Seven quantum particles joined as a network of 12 bonds: bounds from springs

Seven distinguishable particles of mass 1 move in the three-dimensional continuum at zero total momentum. They are bonded along 14, 16, 17, 23, 26, 27, 34, 35, 45, 56, 57, 67, and H = Σpᵢ²/2mᵢ + Σ_bonds v(r), with ħ = 1. Bound the ground-state energy E for v = −1/r and v = r^(3/2).

Bounds are rounded outwards (lower ones down, upper ones up), and the constants in their formulas in the safe direction. Percentages come from the printed numbers.

If the kinetic energy is at least Σap², with each p conjugate to its bond, then E is at least the sum of the lowest levels e(a) of ap² + v. The naive split divides each particle's 1/2m equally among its bonds. Any springs kr²/2 on the bonds give a split that wastes nothing: if their ground state has ⟨r²⟩ = (3/2)D on a bond, then a = kD²/2 and p = Σₗ⟨rₗ·r⟩pₗ/⟨r²⟩ (optimized Hall–Post). In the tables D, a and e are rounded down in turn, and sums count each bond of a row. For k = 1 the normal modes' z = ω² solve (z − 5)(z² − 7z + 11)(z³ − 12z² + 44z − 49) = 0, and are 2.14, 2.38, 3.75, 4.62, 5, 6.11, so Σω = ΣD ≈ 11.80.
bonds | naive a | D | a
14, 23 | 1/6 + 1/6 = 1/3 | 1.058701 | 0.560423
16, 17, 26, 27 | 1/6 + 1/8 = 7/24 | 0.981027 | 0.481206
34 | 1/6 + 1/6 = 1/3 | 1.031618 | 0.532117
35, 45 | 1/6 + 1/8 = 7/24 | 0.979313 | 0.479526
56, 57 | 1/8 + 1/8 = 1/4 | 0.936534 | 0.438547
67 | 1/8 + 1/8 = 1/4 | 0.894427 | 0.399999

For v = −1/r, scaling gives e(a) = −0.25/a. The best springs obey k ∝ 1/D^(3/2), solved by iteration (0.06 s) and rounded.
bond | naive e | e at k = 1 | tuned k | D | a | e
14 (×2) | −0.7500 | −0.4461 | 0.64 | 1.2702 | 0.5162 | −0.4844
16 (×4) | −0.8572 | −0.5196 | 0.8 | 1.0936 | 0.4783 | −0.5227
34 | −0.7500 | −0.4699 | 0.66 | 1.2437 | 0.5104 | −0.4899
35 (×2) | −0.8572 | −0.5214 | 0.76 | 1.1327 | 0.4875 | −0.5129
56 (×2) | −1.0000 | −0.5701 | 0.91 | 1.0048 | 0.4593 | −0.5444
67 | −1.0000 | −0.6251 | 1 | 0.9417 | 0.4433 | −0.5640
Summing over bonds gives E ≥ −10.3932 (naive), −6.2486 (k = 1) and −6.2281 (tuned k). Parabolas α + 0.125 kr²/2 that touch v lie above it, so envelope theory gives Σα + (3/2)Σω ≤ −8.3030 + 15.6586 × √0.125, and E ≤ −2.7668. A Gaussian with variances sD has ⟨H⟩ ≤ 3.9147/s − 9.0965/√s, so E ≤ −5.2843 at s = 0.741. Write it as exp(−ρ²/4s). Any function of this hyperradius ρ sees at most −0.86994∇² − 36.958/ρ in 18 dimensions, the operator that reproduces those terms, so E ≤ −5.4328.
Thus −6.2281 ≤ E ≤ −5.4328. Relative to the best upper bound, the three splits fall short by 91%, 15% and 15%, and the envelope misses by 49%. Tuning the springs closes 3% of the gap left at k = 1.

For v = r^(3/2), scaling gives e(a) ≥ 2.70809 a^(3/7). The best springs obey k ∝ 1/D^(1/4), solved by iteration (0.05 s) and rounded.
bond | naive e | e at k = 1 | tuned k | D | a | e
14 (×2) | 1.691 | 2.112925 | 0.96 | 1.076541 | 0.556291 | 2.106234
16 (×4) | 1.597 | 1.979334 | 0.98 | 0.990830 | 0.481054 | 1.979066
34 | 1.691 | 2.066510 | 0.96 | 1.049567 | 0.528763 | 2.060917
35 (×2) | 1.597 | 1.976370 | 0.98 | 0.991245 | 0.481457 | 1.979777
56 (×2) | 1.494 | 1.902135 | 0.99 | 0.942844 | 0.440032 | 1.904893
67 | 1.494 | 1.828592 | 1 | 0.898933 | 0.404040 | 1.836486
Summing over bonds gives E ≥ 19.137 (naive), 23.795298 (k = 1) and 23.795475 (tuned k). Parabolas α + 1.45 kr²/2 that touch v lie above it, so envelope theory gives Σα + (3/2)Σω ≤ 3.551 + 17.501 × √1.45, and E ≤ 24.625. A Gaussian with variances sD has ⟨H⟩ ≤ 4.37521/s + 25.6870 s^(3/4), so E ≤ 23.815 at s = 0.429. Functions of its hyperradius see at most −0.972269∇² + 2.96989 ρ^(3/2) in 18 dimensions, so E ≤ 23.811.
Thus 23.795475 ≤ E ≤ 23.811. Relative to the best upper bound, the three splits fall short by 20%, 0.066% and 0.065%, and the envelope misses by 3.4%. Tuning the springs closes 1% of the gap left at k = 1.